Random isotopes in a harmonic body-centred cubic lattice: the zero-point energy

Atoms of mass 1 on the infinite body-centred cubic lattice have one displacement x each. A site has 8 neighbours. A bond costs ½K(x_i − x_j)², with K = 1, and each site has a tether 2x². Independently, with probability 3/4, each atom has its mass multiplied by 4.
Bound the quantum ground-state energy per atom, e, with ħ = 1.

Bounds and ranges, including those in percent, are rounded outwards (lower ends down, upper ends up). Gaps and other percentages come from the printed bounds.

Let ξ = 1 or 1/4 be the factor on an atom's inverse mass, so that ξ_k = ⟨ξᵏ⟩ = 7/16, 19/64, 67/256, 259/1024, 1027/4096. With D the force-constant matrix in mass-weighted coordinates, e = ½ tr √D per atom. This is 1.719198 to 1.719199 if every ξ = 1, and 0.859599 to 0.859600 if every ξ = 1/4. It is jointly concave in the ξ's and, as a trace norm, jointly convex in their square roots. By Jensen's inequality, the uniform crystal with ξ = 7/16 gives e ≤ 1.1372, and that with ξ = 25/64 = ⟨√ξ⟩² gives e ≥ 1.0744. The latter is also the energy of two pure domains, up to rounding.

At most μ₀ = 1 mode per atom can have ω > 0. The moments μ_k = tr Dᵏ per atom are sums over closed walks on the atoms. Staying has the weight 12/m, and stepping along a bond −K/m. Using one atom j times brings a factor ξ_j:
μ₁ = 12ξ₁ = 21/4
μ₂ = 144ξ₂ + 8ξ₁² = 1417/32
μ₃ = 1728ξ₃ + 288ξ₁ξ₂ = 15669/32
μ₄ = 20736ξ₄ + 4608ξ₁ξ₃ + 2312ξ₂² + 112ξ₁²ξ₂ + 96ξ₁⁴ = 12259377/2048
μ₅ = 248832ξ₅ + 69120ξ₁ξ₄ + 69600ξ₂ξ₃ + 3360ξ₁²ξ₃ + 3360ξ₁ξ₂² + 5760ξ₁³ξ₂ ≈ 75887.68

Now 2e sums ω over the modes, and μ_k sums ω²ᵏ. By Hölder's inequality, e ≤ ½√(μ₀μ₁) ≤ 1.1457 and e ≥ ½√(μ₁³/μ₂) ≥ 0.9038. Polynomials that are nonnegative for ω ≥ 0 and have no odd power beyond ω, summed over the modes, do better:
(ω − 1.5)²(ω − 3.5)²(ω² + 10ω + 30.25) = ω⁶ − 34.25ω⁴ + 576.4375ω² − 1312.5ω + 833.765625 ≥ 0, so 2625e ≤ 833.765625μ₀ + 576.4375μ₁ − 34.25μ₂ + μ₃, or e ≤ 1.0793.
ω(ω − 2)²(ω − 3.5)²(596ω³ + 6556ω² + 25589ω + 37268) = 596ω⁸ − 20154ω⁶ + 246757.25ω⁴ − 1615775ω² + 1826132ω ≥ 0, so 3652264e ≥ 1615775μ₁ − 246757.25μ₂ + 20154μ₃ − 596μ₄, or e ≥ 1.0560.

Such polynomials with n double roots need the moments up to μ_2n, and the best roots are Gauss nodes. The moments are exact, from an expansion in the fluctuations of ξ with the listed number of terms.
n | μ_2n/μ_(2n−1) | terms | e ≥ | e ≤ | gap/upper bound | seconds from n − 1 to n
2 | 12.2 | 822 | 1.0607 | 1.0772 | 1.5% | 0.004
3 | 12.9 | 8858 | 1.0715 | 1.0756 | 0.38% | 0.02
4 | 13.2 | 89066 | 1.07386 | 1.07500 | 0.11% | 0.2
5 | 13.5 | 858746 | 1.074705 | 1.074936 | 0.021% | 2
In all, 1.074705 ≤ e ≤ 1.074936.

The random mixture lies 0.01% to 0.05% above two pure domains, so zero-point motion strictly favours demixing. At other probabilities, with n = 4 or the domains for the lower bound:
probability | μ₁ | μ₂ | e ≥ | e ≤ | excess over domains
0.1 | 11.1 | 137.345 | 1.633238 (domains) | 1.633483 | at most 0.015%
0.25 | 9.75 | 115.53125 | 1.50429 (domains) | 1.50479 | at most 0.033%
0.5 | 7.5 | 79.625 | 1.28939 (domains) | 1.29009 | at most 0.054%
0.9 | 3.9 | 23.345 | 0.945558 (domains) | 0.945824 | at most 0.029%